The best order of 8 unequal ions in a linear harmonic trap

8 classical particles move on the x axis: 5 of kind A (charge q = 1, trap energy 1.5x²), 2 of kind B (charge q = 1, trap energy 2x²) and 1 of kind C (charge q = 3, trap energy 0.5x²). A pair at distance r adds qq′/r. Find the order in the ground state, and enclose its energy E₀.

Bounds, including the cost of other orders, are rounded outwards (lower ones down, upper ones up), and the closest rival's energy down and its slack up. Percentages come from the printed bounds.

Clusters first. Write each trap energy as kx²/2. The k total 24, so Lagrange's identity bounds the trap energy below by Σ_pairs kk′r²/48, and each pair can be minimized alone.
pair | number | energy | best r | minimum
AA | 10 | (3/16)r² + 1/r | 1.387 | 1.0817
AB | 10 | (1/4)r² + 1/r | 1.26 | 1.1906
AC | 5 | (1/16)r² + 3/r | 2.884 | 1.5601
BB | 1 | (1/3)r² + 1/r | 1.145 | 1.3104
BC | 2 | (1/12)r² + 3/r | 2.621 | 1.7171
So E₀ ≥ 35.26. The sum of a triple's three such pair energies has the minimum (certified as below) AAA 3.621 (×10), ABA 3.750 (×20), AAC 4.356 (×10), ABB 4.056 (×5), ABC 4.559 (×10), BBC 4.890 (×1). Each pair lies in 6 triples, and dividing the total by 6 gives E₀ ≥ 37.58. The 70 clusters of 4, divided by 15, give 39.68. The 56 clusters of 5, divided by 20, give 41.33.

In a fixed order each pair energy is convex in x′ − x, so it lies above its tangent at trial positions, a constant force qq′/r². The particles then decouple. With G the net force on one from the others, minimizing kx²/2 − Gx gives E ≥ E_trial − Σ (kx − G)²/(2k) for that whole order. Take AAABBAAC at −1.67, −1.1, −0.61, −0.14, 0.31, 0.8, 1.35, 3. For each later particle, a row gives the distance, the pair energy and the force on that particle.
A₁ | 0.57, 1.754, 3.078 | 1.06, 0.943, 0.89 | 1.53, 0.654, 0.427 | 1.98, 0.505, 0.255 | 2.47, 0.405, 0.164 | 3.02, 0.331, 0.11 | 4.67, 0.642, 0.138
A₂ | 0.49, 2.041, 4.165 | 0.96, 1.042, 1.085 | 1.41, 0.709, 0.503 | 1.9, 0.526, 0.277 | 2.45, 0.408, 0.167 | 4.1, 0.732, 0.178
A₃ | 0.47, 2.128, 4.527 | 0.92, 1.087, 1.181 | 1.41, 0.709, 0.503 | 1.96, 0.51, 0.26 | 3.61, 0.831, 0.23
B₄ | 0.45, 2.222, 4.938 | 0.94, 1.064, 1.132 | 1.49, 0.671, 0.45 | 3.14, 0.955, 0.304
B₅ | 0.49, 2.041, 4.165 | 1.04, 0.962, 0.925 | 2.69, 1.115, 0.415
A₆ | 0.55, 1.818, 3.306 | 2.2, 1.364, 0.62
A₇ | 1.65, 1.818, 1.102
particle | G | kx | slack
A₁ | −5.062 | −5.01 | 0.00045
A₂ | −3.297 | −3.3 | 1.5×10⁻⁶
A₃ | −1.646 | −1.83 | 0.0056
B₄ | −0.785 | −0.56 | 0.0063
B₅ | 1.372 | 1.24 | 0.0022
A₆ | 2.315 | 2.4 | 0.0012
A₇ | 4.116 | 4.05 | 0.00073
C₈ | 2.987 | 3 | 8.5×10⁻⁵
The rows' pair energies sum to 5.234 + 5.458 + 5.265 + 4.912 + 4.118 + 3.182 + 1.818, and the trap adds 14.982. The minimum for AAABBAAC is therefore in [44.952, 44.970].

trial for AAABBAAC | lower | upper | gap/E₀
equal spacing 0.7 from −2.25, matched to the equilibrium | 7 | 52 | 100%
equilibrium rounded to 0.1 | 43.6 | 45.1 | 3.3%
equilibrium rounded to 0.01 | 44.952 | 44.970 | 0.040%
equilibrium rounded to 0.001 | 44.96847 | 44.96874 | 0.00060%
Measured from the final upper bound, the cluster bounds leave 22%, 16%, 12% and 8.1%.

The closest rival, AABBAAAC, taken at −1.64, −1.06, −0.56, −0.1, 0.35, 0.83, 1.38, 3.02, has the unbalanced forces 0.004, −0.064, 0.147, −0.227, 0.148, 0.037, −0.007, 0.002, so it can't go below its energy less its slack, 45.083 − 0.014 = 45.069. Certifying all 84 orders (up to reflection) at their equilibria, in interval arithmetic, took 0.2 s. The table has the lowest 14 and the highest two.
rank | order | spacings | E, at least
1 | AAABBAAC | 0.57, 0.49, 0.46, 0.45, 0.49, 0.55, 1.64 | 44.96872
2 | AABBAAAC | 0.58, 0.50, 0.46, 0.46, 0.48, 0.55, 1.64 | 45.082
3 | AABABAAC | 0.58, 0.50, 0.45, 0.45, 0.49, 0.55, 1.64 | 45.134
4 | AAABABAC | 0.57, 0.49, 0.46, 0.45, 0.47, 0.57, 1.65 | 45.226
5 | AAAABBAC | 0.57, 0.49, 0.46, 0.45, 0.47, 0.57, 1.66 | 45.251
6 | AABAABAC | 0.58, 0.50, 0.45, 0.45, 0.46, 0.56, 1.65 | 45.397
7 | ABABAAAC | 0.59, 0.47, 0.46, 0.45, 0.48, 0.55, 1.64 | 45.467
8 | ABAABAAC | 0.59, 0.47, 0.45, 0.45, 0.48, 0.55, 1.64 | 45.525
9 | ABBAAAAC | 0.60, 0.48, 0.45, 0.45, 0.48, 0.55, 1.64 | 45.603
10 | AAABAABC | 0.57, 0.49, 0.46, 0.45, 0.47, 0.51, 1.70 | 45.770
11 | AAAABABC | 0.57, 0.49, 0.46, 0.45, 0.47, 0.51, 1.70 | 45.788
12 | ABAAABAC | 0.59, 0.46, 0.45, 0.45, 0.46, 0.56, 1.65 | 45.793
13 | AABAAABC | 0.57, 0.50, 0.45, 0.45, 0.46, 0.50, 1.69 | 45.946
14 | AAAAABBC | 0.57, 0.49, 0.45, 0.45, 0.45, 0.52, 1.71 | 46.00
83 | ABAACAAB | 0.57, 0.44, 0.43, 0.65, 0.63, 0.45, 0.48 | 60.17
84 | BAAACAAB | 0.49, 0.45, 0.43, 0.65, 0.63, 0.45, 0.48 | 60.97
The first equilibrium's energy is at most 44.96873. So 44.96872 ≤ E₀ ≤ 44.96873, and the ground state is AAABBAAC. Any inequivalent order costs at least 0.11 more, about 0.24% of E₀.